One- and two-photon Jaynes–Cummings model with a Kerr term: lowest level of a sector

A doublet (σz = ±1, σ₊ = σ₋† = |↑⟩⟨↓|) couples to an untruncated oscillator a. In units of a's quantum,
H = a†a + 0.5σz + 0.05a†²a² + 0.6(a²σ₊ + a†²σ₋) + 1.5(aσ₊ + a†σ₋).
Enclose the lowest energy E among the states that H connects to |1,↓⟩ (one quantum).

Bounds, which may include a small safety margin, are rounded outwards (lower ones down, upper ones up). Gaps and misses come from the printed numbers.

a²σ₊ annihilates |1,↓⟩, and aσ₊ and a†²σ₋ alternately generate |1,↓⟩, |0,↑⟩, |2,↓⟩, |1,↑⟩, |3,↓⟩, …. In this chain d(n) = ⟨n|H|n⟩ and β(n) = ⟨n−1|H|n⟩², counting sites from 0.
|j+1,↓⟩: d(2j) = (j+1) − 0.5 + 0.05j(j+1) = 0.05j² + 1.05j + 0.5, β(2j) = 0.36j(j+1).
|j,↑⟩: d(2j+1) = 0.05j² + 0.95j + 0.5, β(2j+1) = 2.25(j+1).
Thus d = 0.5, 0.5, 1.6, 1.5, 2.8, 2.6, 4.1, 3.8, … and β = 0, 2.25, 0.72, 4.5, 2.16, 6.75, 4.32, 9, ….

For any weight q > 0, a link can lower the energy by at most qψ(n)² + (β/q)ψ(n−1)², by a completed square. So H ≥ diag R, with R(n) = d(n) − q(n) − β(n+1)/q(n+1) and q(0) = 0. The weights q(2j) = 0.8(j+1) and q(2j+1) = j+1 give, for n ≥ 1,
R(2j) = 0.05j² + 1.05j + 0.5 − 0.8(j+1) − 2.25 = 0.05j² + 0.25j − 2.55,
R(2j+1) = 0.05j² + 0.95j + 0.5 − (j+1) − 0.45(j+1) = 0.05j² − 0.5j − 0.95.
So R = −1.75, −0.95, −2.25, −1.4, −1.85, … and E ≥ R(2) = −2.25.

Now keep sites 0 to 12 exact. For the tail, q(2j) = 0.9(j+1) and q(2j+1) = 0.9(j+1) give, for n ≥ 1,
R(2j) = 0.05j² + 1.05j + 0.5 − 0.9(j+1) − 2.5 = 0.05j² + 0.15j − 2.9,
R(2j+1) = 0.05j² + 0.95j + 0.5 − 0.9(j+1) − 0.4(j+1) = 0.05j² − 0.35j − 0.8.
Beyond site 12, R(n) ≥ R(13) = −1.1 ≥ x = −1.533, so there the pivots of H − x, eliminated inwards by p(n) = d(n) − x − β(n+1)/p(n+1), are at least q(n). From q(13) = 6.3, rounding down:
p(12): 10.133 − 15.75/6.3 → 7.633
p(11): 8.033 − 15.12/7.633 → 6.052
p(10): 8.533 − 13.5/6.052 → 6.302
p(9): 6.633 − 10.8/6.302 → 4.919
p(8): 7.033 − 11.25/4.919 → 4.745
p(7): 5.333 − 7.2/4.745 → 3.815
p(6): 5.633 − 9/3.815 → 3.273
p(5): 4.133 − 4.32/3.273 → 2.813
p(4): 4.333 − 6.75/2.813 → 1.933
p(3): 3.033 − 2.16/1.933 → 1.915
p(2): 3.133 − 4.5/1.915 → 0.783
p(1): 2.033 − 0.72/0.783 → 1.113
p(0): 2.033 − 2.25/1.113 → 0.011
All are positive, so E ≥ −1.533. The state ψ = (31, −41, 45, −50, 38, −35, 22, −18, 10, −7, 3, −2, 1) has Σψ² = 10807 and Σdψ² = 480.5 + 840.5 + 3240 + 3750 + 4043.2 + 3185 + 1984.4 + 1231.2 + 550 + 249.9 + 63 + 26 + 8.6 = 19652.3, and the links subtract 2(Σ|ψ(n−1)ψ(n)|√β(n)) ≥ 36195, so ⟨H⟩ ≤ (19652.3 − 36195)/10807 ≤ −1.53.

The coupling lowers the level by S = d(0) − E ≈ 2.03. Each row is a separate certificate, whose pivots keep more digits than the worked ones.
last site kept | lower (pivots) | upper (chain cut there) | gap/S | time
1 | −2.70 (tail) | −0.99 | 0.84 | 3 ms
3 | −2.40 (tail) | −1.30 | 0.54 | 4 ms
6 | −1.539 | −1.481 | 0.029 | 4 ms
10 | −1.5320 | −1.5300 | 9.9e-4 | 4 ms
14 | −1.531602 | −1.531589 | 6.4e-6 | 5 ms
18 | −1.531598780 | −1.531598761 | 9.4e-9 | 5 ms
(tail): set by the least R further out.

The bound −2.25 misses by 35% of S, of which 86% is ⟨R⟩ − R(2) and 14% the dropped squares. Uncertified, ⟨a†a⟩ ≈ 1.66 and ⟨σz⟩ ≈ 0.072.

Site 0 has the same d as a neighbour, so nondegenerate perturbation theory about it doesn't exist.

With the couplings scaled by λ, new round weights, and the miss and S taken from each row's upper bound:
λ | bound from the least R | E | its miss/S
0.25 | 0.0800 | [0.1070, 0.1071] | 6.9%
0.5 | −0.4000 | [−0.3269, −0.3268] | 8.9%
1.5 | −5.30 | [−3.92, −3.91] | 32%
2 | −9.50 | [−7.74, −7.73] | 22%
3 | −22.20 | [−19.57, −19.56] | 13%